Model of an ion on its carrier and first blue sideband: lowest level of a sector

A doublet (σz = ±1, σ₊ = σ₋† = |↑⟩⟨↓|) couples to an untruncated oscillator a. In units of a's quantum,
H = a†a + 0.25σz + 0.5(σ₊ + σ₋) + (a†σ₊ + aσ₋).
Enclose the lowest energy E among the states that H connects to |0,↑⟩ (no quanta).

Bounds are rounded outwards (lower ones down, upper ones up). Gaps, misses and percentage errors come from the printed numbers.

aσ₋ annihilates |0,↑⟩, and σ₋ and a†σ₊ alternately generate |0,↑⟩, |0,↓⟩, |1,↑⟩, |1,↓⟩, |2,↑⟩, …. In this chain d(n) = ⟨n|H|n⟩ and β(n) = ⟨n−1|H|n⟩², counting sites from 0.
|j,↑⟩: d(2j) = j + 0.25, β(2j) = j.
|j,↓⟩: d(2j+1) = j − 0.25, β(2j+1) = 0.25.
Thus d = 0.25, −0.25, 1.25, 0.75, 2.25, 1.75, 3.25, 2.75, … and β = 0, 0.25, 1, 0.25, 2, 0.25, 3, 0.25, ….

For any weight q > 0, a link can lower the energy by at most qψ(n)² + (β/q)ψ(n−1)², by a completed square. So H ≥ diag R, with R(n) = d(n) − q(n) − β(n+1)/q(n+1) and q(0) = 0. The weights q(2j) = j and q(2j+1) = 0.2 give
R(2j) = j + 0.25 − j − 1.25 = −1,
R(2j+1) = j − 0.25 − 0.2 − 1 = j − 1.45.
So R = −1, −1.45, −1, −0.45, −1, … and E ≥ R(1) = −1.45.

Now keep sites 0 to 6 exact. For the tail, q(2j) = 0.8j and q(2j+1) = 0.4 give
R(2j) = j + 0.25 − 0.8j − 0.625 = 0.2j − 0.375,
R(2j+1) = j − 0.25 − 0.4 − 1.25 = j − 1.9.
Beyond site 6, R(n) ≥ R(8) = 0.425 ≥ x = −0.963, so there the pivots of H − x, eliminated inwards by p(n) = d(n) − x − β(n+1)/p(n+1), are at least q(n). From q(7) = 0.4, rounding down:
p(6): 4.213 − 0.25/0.4 → 3.588
p(5): 2.713 − 3/3.588 → 1.876
p(4): 3.213 − 0.25/1.876 → 3.079
p(3): 1.713 − 2/3.079 → 1.063
p(2): 2.213 − 0.25/1.063 → 1.977
p(1): 0.713 − 1/1.977 → 0.207
p(0): 1.213 − 0.25/0.207 → 0.005
All are positive, so E ≥ −0.963. The state ψ = (21, −50, 25, −12, 5, −1, 1) has Σψ² = 3737 and Σdψ² = 110.25 − 625 + 781.25 + 108 + 56.25 + 1.75 + 3.25 = 435.75, and the links subtract 2(1050√0.25 + 1250√1 + 300√0.25 + 60√2 + 5√0.25 + 1√3) ≥ 4028.1, so ⟨H⟩ ≤ (435.75 − 4028.1)/3737 ≤ −0.961.

The coupling lowers the level by S = d(1) − E ≈ 0.712. Each row is a separate certificate, whose pivots keep more digits than the worked ones.
last site kept | lower (pivots) | upper (chain cut there) | gap/S | time
1 | −1.64 | −0.55 | 1.5 | 2 ms
2 | −1.05 | −0.92 | 0.18 | 2 ms
4 | −0.9674 | −0.9611 | 0.0088 | 3 ms
5 | −0.96243 | −0.96179 | 9.0e-4 | 2 ms
7 | −0.9620565 | −0.9620533 | 4.5e-6 | 2 ms
9 | −0.9620549693 | −0.9620549618 | 1.1e-8 | 3 ms

The bound −1.45 misses by 69% of S, of which 35% is ⟨R⟩ − R(1) and 65% the dropped squares. Uncertified, ⟨a†a⟩ ≈ 0.226 and ⟨σz⟩ ≈ −0.414.

Second-order perturbation theory about site 1 gives −0.25 − 0.25/0.5 − 1/1.5 ≈ −1.417, which is too low by 64% of S.

With the couplings scaled by λ, new round weights, and the miss and S taken from each row's upper bound:
λ | bound from the least R | E | its miss/S
0.25 | −0.3625 | [−0.3178, −0.3177] | 66%
0.5 | −0.600 | [−0.485, −0.484] | 50%
1.5 | −2.75 | [−1.56, −1.55] | 92%
2 | −4.50 | [−2.27, −2.26] | 111%
3 | −9.50 | [−4.04, −4.03] | 145%